Exactly solvable pieces for the spin-1/2 Heisenberg model on a modulated diamond lattice, J = (1, 1/2, 1/3)

Spins 1/2 sit on an infinite diamond lattice with a periodic pattern of couplings. Its 3D cell has eight sites (A1 to A4, B1, B2, C1, C2), and C2(0,−1,0) is C2 shifted by (0,−1,0) cells. Each cell's 16 bonds form three symmetry classes:
class 1, J₁ = 1: A1–B1, A2–B2, A3–B2, A4–B1 (making three-site paths)
class 2, J₂ = 1/2: A1–C1, A1–C2, A2–C1, A2–C2(0,−1,0), A3–C1(1,0,0), A3–C2, A4–C1(1,0,0), A4–C2(0,−1,0) (making sheets)
class 3, J₃ = 1/3: A1–B2(−1,1,−1), A2–B1(0,−1,1), A3–B1(1,0,1), A4–B2(0,0,−1) (making three-site paths)
H = Σ J Sᵢ·Sⱼ counts each bond once, with ħ = 1. Bound the ground-state energy per site, e.

Decimal bounds are rounded outwards (lower ones down, upper ones up). Gaps and percentages come from the printed numbers.

Let cₖ be the mean of ⟨S·S⟩ over class k. The classes have 1/2, 1 and 1/2 bonds per site, so e = (1/2)c₁ + (1/2)c₂ + (1/6)c₃. An operator inequality on a small piece, averaged over its symmetry copies, constrains c₁, c₂ and c₃ in any state. Minimizing e under such constraints gives a lower bound. A piece's sites are numbered as listed, and a sum of spins shares its letter with its quantum number.

Single bonds allow −3/4 ≤ c₁, c₂, c₃ ≤ 1/4, so e ≥ −7/8, with the optimum c = (−3/4, −3/4, −3/4).

Stars.
(a) On the three-arm star {A1, B1, C1, C2}, K = S₂+S₃+S₄ and T = S₁+K give S₁·K = (1/2)T(T+1) − (1/2)K(K+1) − 3/8, with minimum −5/4 at (K, T) = (3/2, 1) (next −3/4 at (1/2, 0), then 1/4 at (1/2, 1)). Its bonds 1–2 (class 1) and 1–3, 1–4 (class 2) give c₁ + 2c₂ ≥ −5/4, which the last optimum's −9/4 violates.
(b) The three-arm star {B1, A1, A4, A2(0,1,−1)} has the levels of (a). Its bonds 1–2, 1–3 (class 1) and 1–4 (class 3) give 2c₁ + c₃ ≥ −5/4, which the last optimum's −9/4 violates.
(c) On the four-arm star {C1, A1, A2, A3(−1,0,0), A4(−1,0,0)}, K = S₂+S₃+S₄+S₅ and T = S₁+K give S₁·K = (1/2)T(T+1) − (1/2)K(K+1) − 3/8, with minimum −3/2 at (K, T) = (2, 3/2) (next −1 at (1, 1/2), then 0 at (0, 1/2)). Its four bonds of class 2 give 4c₂ ≥ −3/2, which the last optimum's −3 violates.
By (a), (b) and (c), e = (1/6)(c₁ + 2c₂) + (1/6)(2c₁ + c₃) + (1/24)(4c₂) ≥ −5/24 − 5/24 − 1/16 = −23/48, now at c = (−1/2, −3/8, −1/4).

Trial states give upper bounds.
Put B1, B2, C1 and C2 down and A1, A2, A3 and A4 up in every cell. Then 4 of 4, 8 of 8 and 4 of 4 bonds are antiparallel, so c = (−1/4, −1/4, −1/4) and e ≤ −7/24 < −0.2916.
On each antiparallel bond of class 1 or 2, with i up and j down, now apply exp(−2iθ SˣᵢSʸⱼ), and write s = sin θ, u = cos θ. These gates commute, and a partner of spin S shortens a site's mean spin by u^(2S). Summing 2S over a site's partners gives m = 3 (A1, A2, A3, A4), 2 (B1, B2) and 4 (C1, C2). With g = uᵐ⁻¹, a gated bond's ⟨S·S⟩ is multiplied by gᵢgⱼ + s(gᵢ + gⱼ), and any other's by u^(2S) for each partner that its ends don't share:
  c₁ = −(1/4)u³ − (1/4)su − (1/4)su²
  c₂ = −(1/4)u⁵ − (1/4)su² − (1/4)su³
  c₃ = −(1/4)u⁵
At s = 0.32, c ≈ (−0.3602, −0.3307, −0.1908) and e ≤ −0.3772.
Or isolate the bonds {A1, C1} and {A3, C2} and the bonds {A2, B2} and {A4, B1}, repeated in every cell. Rotation-averaged ground states make all other bonds vanish. So e ≤ (−2 × 3/8 − 2 × 3/4)/8 = −9/32 = −0.28125.

Each row keeps the pieces above it, except in the last column. Gaps run from the exact fractions above to the −0.3772 of the gated state, relative to its magnitude.
pieces added | inequalities kept for these pieces (the strongest for each left side) | e ≥ | gap | e ≥ from these and single bonds
single bonds | 6 | −0.8750 | 132% | −0.8750
stars | 12 | −0.4792 | 27% | −0.4792
Of the inequalities kept in all rows together, nine aren't printed above, as no bound in the table needs them.

So −0.4792 ≤ e ≤ −0.3772. The gated state leaves slack 0.2284 in (a), 0.3388 in (b) and 0.1772 in (c). Multiplied by 1/6, 1/6 and 1/24, that is 37%, 55% and 7% of the gap of 0.1020 (99% in all, owing to rounding). With e ≤ −0.3772, the inequalities above force c₁ ≤ −0.129; −0.375 ≤ c₂ ≤ −0.087.

Varying J₃ alone also uses:
  2c₁ ≥ −1, from equal weights on the two-arm star {B1, A1, A4}
  c₁ + 2c₃ ≥ −5/4, from equal weights on the three-arm star {B1, A1, A2(0,1,−1), A3(−1,0,−1)}
  2c₁ + 2c₃ ≥ −3/2, from equal weights on the four-arm star {B1, A1, A4, A2(0,1,−1), A3(−1,0,−1)}
The bound is then a broken line:
J₃ | optimal c | e ≥
0 to 1 | (−1/2, −3/8, −1/4) | −7/16 − (1/8)J₃
1 to 2 | (−1/4, −3/8, −1/2) | −5/16 − (1/4)J₃